An expectation value from energy bounds for a sech-type well on the line

(a) A particle on the line has H = −d²/dx² + V with V = −8 sech⁴x (ħ²/2m = 1). E₀ is its lowest energy. Enclose ⟨sech²x⟩₀, the average in the eigenstate of energy E₀.
(b) As in (a), with V = −12 sech⁴x.
(c) As in (a), with V = −60 sech⁴x.

Bounds are rounded outwards (lower ones down, upper ones up). Gaps and percentages come from the rounded numbers as printed.

(a) The ground state has no node, so work among even states. Put y = sech²x ∈ (0, 1], so that y′ = −2y tanh x, tanh²x = 1 − y and V = −8y².

If H + λO ≥ e, then E₀ + λ⟨O⟩₀ ≥ e. With an upper bound on E₀, each sign of λ bounds ⟨O⟩₀ from one side. Here O = y. Take ψ = (1 + 5y/4)φ with φ = sech²x, so that ψ′/φ = (−2 − 5y) tanh x. Averaging over the normalized φ², ⟨yⁿ⁺¹⟩/⟨yⁿ⟩ = 2(n + 2)/(2n + 5), so ⟨y⟩ = 4/5, ⟨y²⟩ = 24/35, ⟨y³⟩ = 64/105 and ⟨y⁴⟩ = 128/231. Then
  norm = ⟨1 + 5y/2 + 25y²/16⟩ = 1 + 2 + 15/14 = 57/14
  kinetic = ⟨4 + 16y + 5y² − 25y³⟩ = 4 + 64/5 + 24/7 − 320/21 = 524/105
  potential = ⟨−8y² − 20y³ − 25y⁴/2⟩ = −192/35 − 256/21 − 1600/231 = −9472/385
and E₀ ≤ (524/105 − 9472/385)/(57/14) = −45304/9405 < −4.8170. That decimal is used below.

For real W(x), integrating ‖ψ′ + Wψ‖² by parts gives H = A†A + U, with A = d/dx + W and U = V + W′ − W². As A†A ≥ 0, H ≥ inf U, and a number lies under U if the difference can be written with no negative term.

With λ = 1, V becomes y − 8y². For W = (199/100 + 23y/20 − 9y²/80) tanh x,
  W′ = −31y/100 + 39y²/10 − 9y³/16 and W² = 39601/10000 + 6169y/10000 − 14809y²/4000 − 2267y³/2000 + 1737y⁴/6400 − 81y⁵/6400
  U = −39601/10000 + 731y/10000 − 1591y²/4000 + 571y³/1000 − 1737y⁴/6400 + 81y⁵/6400
  U + 1589/400 = (1 − y)[(y − 2/3)²[y(387/1600 − 81y/6400) + 127/8000] + (481/90000 − y/1200)] ≥ 0
so H + O ≥ −1589/400 = −3.9725. Hence ⟨O⟩₀ ≥ (−1589/400 + 4.817) = 1689/2000 = 0.8445.

With λ = −1, V becomes −y − 8y². For W = (19/8 + 19y/20) tanh x,
  W′ = 19y/40 + 57y²/20 and W² = 361/64 − 361y/320 − 361y²/100 − 361y³/400
  U = −361/64 + 193y/320 − 77y²/50 + 361y³/400
  U + 569/100 = 79/1600 + 193y/320 − 77y²/50 + 361y³/400 = (y − 7/8)²(63/1600 + 361y/400) + (1969/102400 − 97y/5120) ≥ 0
so H − O ≥ −569/100 = −5.69. Hence ⟨O⟩₀ ≤ (−569/100 + 4.817)/(−1) = 873/1000 = 0.873.

So 0.8445 ≤ ⟨sech²x⟩₀ ≤ 0.8730, a gap of 16% of the observable's standard deviation (0.175). Numerically (uncertified) ⟨sech²x⟩₀ ≈ 0.85073. On the same scale the lower bound misses it by 3.6%, and the upper by 13%.

(b) Put y = sech²x ∈ (0, 1], so that y′ = −2y tanh x, tanh²x = 1 − y and V = −12y².

Take ψ = (1 + 2y)φ with φ = (sech x)^(5/2), so that ψ′/φ = (−5/2 − 9y) tanh x. Averaging over the normalized φ², ⟨yⁿ⁺¹⟩/⟨yⁿ⟩ = (2n + 5)/(2(n + 3)), so ⟨y⟩ = 5/6, ⟨y²⟩ = 35/48, ⟨y³⟩ = 21/32 and ⟨y⁴⟩ = 77/128. Then
  norm = ⟨1 + 4y + 4y²⟩ = 1 + 10/3 + 35/12 = 29/4
  kinetic = ⟨25/4 + 155y/4 + 36y² − 81y³⟩ = 25/4 + 775/24 + 105/4 − 1701/32 = 1117/96
  potential = ⟨−12y² − 48y³ − 48y⁴⟩ = −35/4 − 63/2 − 231/8 = −553/8
and E₀ ≤ (1117/96 − 553/8)/(29/4) = −5519/696 < −7.929. That decimal is used below.

With λ = 2, V becomes 2y − 12y². For W = (99/40 + 27y/20) tanh x,
  W′ = 81y²/20 − 9y/40 and W² = 9801/1600 + 891y/1600 − 243y²/50 − 729y³/400
  U = −9801/1600 + 1949y/1600 − 309y²/100 + 729y³/400
  U + 1241/200 = (y − 7/8)²(293/3200 + 729y/400) + (1/128)(y − 87/80)² + 27/819200 ≥ 0
so H + 2O ≥ −1241/200 = −6.205. Hence ⟨O⟩₀ ≥ (−1241/200 + 7.929)/2 = 431/500 = 0.862.

With λ = −2, V becomes −2y − 12y². For W = (311/100 + 59y/50) tanh x,
  W′ = 3y/4 + 177y²/50 and W² = 96721/10000 − 933y/400 − 3717y²/625 − 3481y³/2500
  U = −96721/10000 + 433y/400 − 3141y²/1250 + 3481y³/2500
  U + 243/25 = (y − 11/12)²(599/15000 + 3481y/2500) + (6197/432000 − 343y/24000) ≥ 0
so H − 2O ≥ −243/25 = −9.72. Hence ⟨O⟩₀ ≤ (−243/25 + 7.929)/(−2) = 1791/2000 < 0.896.

So 0.862 ≤ ⟨sech²x⟩₀ ≤ 0.896, a gap of 23% of the observable's standard deviation (0.145). Numerically (uncertified) ⟨sech²x⟩₀ ≈ 0.8816. On the same scale the lower bound misses it by 14%, and the upper by 9.9%.

(c) Put y = sech²x ∈ (0, 1], so that y′ = −2y tanh x, tanh²x = 1 − y and V = −60y².

The state ψ = (sech x)^a has ⟨yⁿ⁺¹⟩/⟨yⁿ⟩ = 2(a + n)/(2a + 2n + 1), and kinetic energy a²/(2a + 1). So ⟨H⟩ = a²/(2a + 1) − 240a(a + 1)/((2a + 1)(2a + 3)), which has a minimum near a = 9.74, and a = 10 gives E₀ ≤ 100/21 − 8800/161 = −24100/483 < −49.896. That decimal is used below.

With λ = 10, V becomes 10y − 60y². For W = (19/3 + 13y/4) tanh x,
  W′ = 39y²/4 − y/6 and W² = 361/9 + 19y/18 − 1469y²/48 − 169y³/16
  U = −361/9 + 79y/9 − 943y²/48 + 169y³/16
  U + 809/20 = 61/180 + 79y/9 − 943y²/48 + 169y³/16 = (169/16)y(y − 19/20)² + (203/480)(y − 7/8)² + (1391/92160 − 851y/57600) ≥ 0
so H + 10O ≥ −809/20 = −40.45. Hence ⟨O⟩₀ ≥ (−809/20 + 49.896)/10 = 4723/5000 = 0.9446.

With λ = −10, V becomes −10y − 60y². For W = (77/10 + 43y/15) tanh x,
  W′ = 59y/30 + 43y²/5 and W² = 5929/100 − 4543y/300 − 8084y²/225 − 1849y³/225
  U = −5929/100 + 711y/100 − 3481y²/225 + 1849y³/225
  U + 11891/200 = (y − 19/20)²(107/750 + 1849y/225) + (10873/300000 − 3193y/90000) ≥ 0
so H − 10O ≥ −11891/200 = −59.455. Hence ⟨O⟩₀ ≤ (−11891/200 + 49.896)/(−10) = 9559/10000 = 0.9559.

So 0.9446 ≤ ⟨sech²x⟩₀ ≤ 0.9559, a gap of 17% of the observable's standard deviation (0.0653). Numerically (uncertified) ⟨sech²x⟩₀ ≈ 0.95111. On the same scale the lower bound misses it by 10%, and the upper by 7.3%.